Ge–D stretches of iodogermane, deuterated, with 3 quanta

In iodogermane (SMILES [GeH3][I]), take 3 Ge–D bonds that share their Ge atom (with D in place of H), and no other motion. With Δrᵢ a bond's extension and Morse parameters a = 1.46 Å⁻¹, let xᵢ = aᵢΔrᵢ ∈ ℝ, pᵢ = −i∂/∂xᵢ and yᵢ = 1 − exp(−xᵢ). Masses, angles and B3LYP/def2-SVP force constants, rounded, give in cm⁻¹

H = 18.3(p₁² + p₂² + p₃²) − 0.35(p₁p₂ + p₁p₃ + p₂p₃) + 32100(y₁² + y₂² + y₃²) − 10(y₁y₂ + y₁y₃ + y₂y₃).

With eigenvalues E₀ ≤ E₁ ≤ … counted by multiplicity, enclose the cluster E₁₀ to E₁₉, in which the bonds share 3 quanta. All claims are about this model, not about experiment.

Bounds, including derived ones and the highest Ritz value, are rounded outwards (lower ones down, upper ones up), and the fraction paid for each cross term is rounded up. Percentages come from the printed numbers.

Uncoupled, the Morse levels are 1532.880(v + ½) − 18.3(v + ½)². In products of those states the cluster's diagonal energies are 6664.6 for |300⟩, |030⟩, |003⟩; 6737.8 for |210⟩, |201⟩, |120⟩, |102⟩, |021⟩, |012⟩; 6774.4 for |111⟩. Moving one quantum gives elements such as ⟨300|H|210⟩ = −12.0, ⟨210|H|201⟩ = −7.2, ⟨210|H|120⟩ = −13.8 and ⟨210|H|111⟩ = −10.0; for harmonic bonds 1 and 2 with a single quantum it would be −0.175·41.88 − 5/41.88 = −7.4, where 41.88 is √(32100/18.3). The eigenvalues of this block are the usual local-mode estimate, and are not bounds.

To count levels, pay for each cross term out of its two squares (2|ab| ≤ a² + b²). That leaves 0.98 of the pᵢ² terms and 0.998 of the yᵢ² terms, so H is at least a sum of Morse oscillators with levels 1515.955(v + ½) − 17.934(v + ½)². It gives E₁₀ ≥ 6593.1, which is 65.6 too low. But it has just 20 states with at most 3 quanta, and the lowest of the others, |004⟩, proves E₂₀ ≥ 7965.6.

That is 1182 above the highest Ritz value in those 20 products, 6783.66, so Temple's inequality, with that Ritz vector's variance, gives E₁₉ ≥ 6783.32. For the other levels it would divide by spacings inside the cluster. Lehmann's method needs only the outer gap: if (H − λ)(H − 7965.6) is negative on a j-dimensional space, then E_(20−j) > λ. The table gives the distance between Lehmann's and Ritz's bounds before rounding (but with their floating-point margins), for three levels and for the widest in the cluster, which is also given relative to the cluster's spread of 125.

quanta in the basis | functions | E₀ | E₁₀ | E₁₉ | widest | widest/spread | time
≤ 3 | 20 | 5.8×10⁻⁵ | 0.43 | 0.33 | 0.72 | 0.58% | 50 ms
≤ 5 | 56 | 3.9×10⁻⁷ | 0.039 | 0.026 | 0.058 | 0.046% | 80 ms
≤ 7 | 120 | 2.1×10⁻⁷ | 0.00022 | 0.00013 | 0.00022 | 0.00018% | 200 ms
≤ 9 | 220 | 3.3×10⁻⁷ | 2.1×10⁻⁶ | 1.1×10⁻⁶ | 2.1×10⁻⁶ | 1.7×10⁻⁶% | 800 ms

The best enclosures are 2285.53988 ≤ E₀ ≤ 2285.53989 and the following. The last column is the Ritz state's weight on products with all quanta in one bond, uncertified.

level | enclosure | block's eigenvalue | which is | weight
E₁₀ | [6658.69981, 6658.69982] | 6658.873 | too high | 0.90
E₁₁, E₁₂ | [6660.69180, 6660.69181] | 6660.857 | too high | 0.95
E₁₃ | [6712.87459, 6712.87460] | 6713.093 | too high | 0.10
E₁₄, E₁₅ | [6727.91307, 6727.91309] | 6728.093 | too high | 0.03
E₁₆, E₁₇ | [6751.15617, 6751.15618] | 6751.269 | too high | 0.02
E₁₈ | [6758.89193, 6758.89194] | 6758.9908 | too high | 0.00
E₁₉ | [6783.51795, 6783.51796] | 6783.639 | too high | 0.003

The same calculation encloses the lower clusters. The lowest 3 levels of a cluster span [21.599, 21.600] with 1 quantum, [10.004, 10.005] with 2 and [1.9919, 1.9920] with 3. So for these Ge–D bonds the span provably shrinks from 1 to 3 quanta.

Gaps and ratios use the printed bounds unless stated. Intermediate decimals and uncertified values are each rounded from full precision.